Is there a gap in a qubit chain with the moves 001 ↔ 010 and 101 ↔ 110?

Each site of an infinite chain has the states |0⟩, |1⟩, and H = Σhᵢ, where hᵢ acts on 3 consecutive sites as P₁ + P₂ + P₃, with orthogonal projectors on
P₁: 2|001⟩ − |010⟩
P₂: |101⟩ − 2|110⟩
P₃: the span of |011⟩, |100⟩, |111⟩
Bound Δ, the infimum of the positive spectrum over all finite defects and domain walls between zero-energy states.

All bounds are rounded outwards (lower ones down, upper ones up). The percentage width comes from the printed bounds, as does the percentage after “at least”, which is rounded down.

The moves conserve the count N(1). Up to period 3, the repeating pattern on which no term acts is 0.

Upper bounds. H maps a finite defect in such patterns only to other shapes and positions of it, and any positive level among these is at least Δ (z is the Bloch phase per step, tried at ±1). A search of hundreds of defects for low levels gave this example:
- …000 1 000… only hops, in steps of 1. On it 5H = 10 − 2z − 2z⁻¹. At z = 1 this is 6/5.

On 4 sites, h₁+h₂ splits the strings on which it acts into connected classes:
0001 0010 0100: [[4,−2,0], [−2,5,−2], [0,−2,6]]/5, eigenvalues 2/5, 1, 8/5
0011 0101 0110 (and 1 more with this spectrum): [[9,−2,0], [−2,2,−2], [0,−2,9]]/5, eigenvalues 1/5, 9/5, 2
0111 (and 1 more with this spectrum): 2
1000: 1
1011 1101 1110: [[6,−2,0], [−2,5,−2], [0,−2,9]]/5, eigenvalues 3/5, 7/5, 2

On 5 sites, h₁+h₂+h₃ has these lowest classes:
00001 00010 00100 01000: [[4,−2,0,0], [−2,5,−2,0], [0,−2,10,−2], [0,0,−2,6]]/5, characteristic polynomial (x − 1)(25x³ − 100x² + 112x − 32), eigenvalues 0.439, 1, 1.28, 2.28
00011 00101 00110 01001 01010 01100: [[9,−2,0,0,0,0], [−2,6,−2,−2,0,0], [0,−2,13,0,−2,0], [0,−2,0,10,−2,0], [0,0,−2,−2,3,−2], [0,0,0,0,−2,14]]/5, eigenvalues 0.324, 0.882, 1.90, 2.19, …
00111 01011 01101 01110: [[14,−2,0,0], [−2,7,−2,0], [0,−2,10,−2], [0,0,−2,14]]/5, characteristic polynomial (x − 2)(x − 3)(5x² − 20x + 16), eigenvalues (10 − 2√5)/5, 2, (10 + 2√5)/5, 3
10000: 1
10001 10010 10100 11000: [[9,−2,0,0], [−2,10,−2,0], [0,−2,7,−2], [0,0,−2,9]]/5, characteristic polynomial (x − 1)(x − 2)(5x² − 20x + 19), eigenvalues 1, (10 − √5)/5, 2, (10 + √5)/5
10011 10101 10110 11001 11010 11100: [[14,−2,0,0,0,0], [−2,3,−2,−2,0,0], [0,−2,10,0,−2,0], [0,−2,0,13,−2,0], [0,0,−2,−2,6,−2], [0,0,0,0,−2,14]]/5, eigenvalues 0.326, 0.954, 2.15, 2.71, …

A short certificate, checked exactly, is M = 0.27{h₁,h₂} + 0.6{h₂,h₃} + 0.13{h₃,h₄} + 0.4{h₁,h₃} + 0.6{h₂,h₄} + {h₁,h₄} + ΣᵢΣ_P aᵢ(P) Pᵢ ≥ 0, where h = ΣP:
projector | a₁, a₂, a₃, a₄ | 1 − Σa
P₁ | −0.1, 0.2, 0.15, 0.04 | 0.71
P₂ | −0.1, 0.4, 0.2, −0.21 | 0.71
P₃ | 0.01, 0, 0.3, −0.02 | 0.71
The anticommutators have total weight 1 at each distance up to 3, as in H², and farther terms commute and have products ≥ 0. So the translates of M add up to at most H² − 0.71H, and Δ ≥ 0.71.

Lower bounds. Let εₘ be the least nonzero level of m consecutive terms with open ends. Terms more than 2 apart commute, so their products are ≥ 0, and ‖h‖ ≤ 1. Squaring the block and adding its translates, as Knabe did, then gives Δ ≥ (mεₘ − 2²)/(m − 2), which no length below makes positive. More flexibly, a semidefinite program makes Σᵢⱼhᵢhⱼ/(m − |i − j|) − γΣhᵢ/m + Y⊗1 − 1⊗Y ≥ 0 on the block, where Y acts on the excited states of m − 1 terms, within each class of strings that they connect. Over all translates Y cancels and only distant products are missing, so H² ≥ γH and Δ ≥ γ.
m | largest matrix | εₘ ≥ | in the class of | unknowns in Y | γ | seconds
3 | 6 | 0.3239 | 00011 | 27 | 0.552 | 0.05
4 | 10 | 0.4419 | 000001 | 85 | 0.900 | 0.08
5 | 20 | 0.4422 | 0000001 | 283 | 1.19999 | 0.1
6 | 35 | 0.4422 | 00000001 | – | not run | 0.02
7 | 70 | 0.4422 | 000000001 | – | not run | 0.04
8 | 126 | 0.4422 | 0000000001 | – | not run | 0.08
9 | 252 | 0.4422 | 00000000001 | – | not run | 0.2

What mattered at m = 5. Each version of that inequality is limited by a worst block state (uncertified), whose products at distance 0, 1, … add up to about the best γ, in units of its energy. With Y = 0 it has ≈0, <1, 3, 58, 39% of its energy on successive terms, whereas Y forces equal shares.
version | % of its energy in the leading parts of h | products by distance | γ
Y = 0 | P₁: 95, P₃: 5 | 1.000, −0.784, 0.125, ≈0, ≈0 | 0.340
no products beyond distance 2 | P₁: 37, P₂: 37, P₃: 26 | 1.000, −0.462, 0.065 | 0.602
full | P₃: 83, P₁: 17 | 1.000, −0.467, 0.667, ≈0, ≈0 | 1.19999

So 1.19999 ≤ Δ ≤ 6/5, a width of under 0.001% of the upper bound. The level ε₉ ≤ 0.4423, with ≈0, ≈0, ≈0, ≈0, ≈0, <1, 5, 58, 37% of its energy on successive terms, lies at least 63% below Δ: the ends put it inside the bulk gap.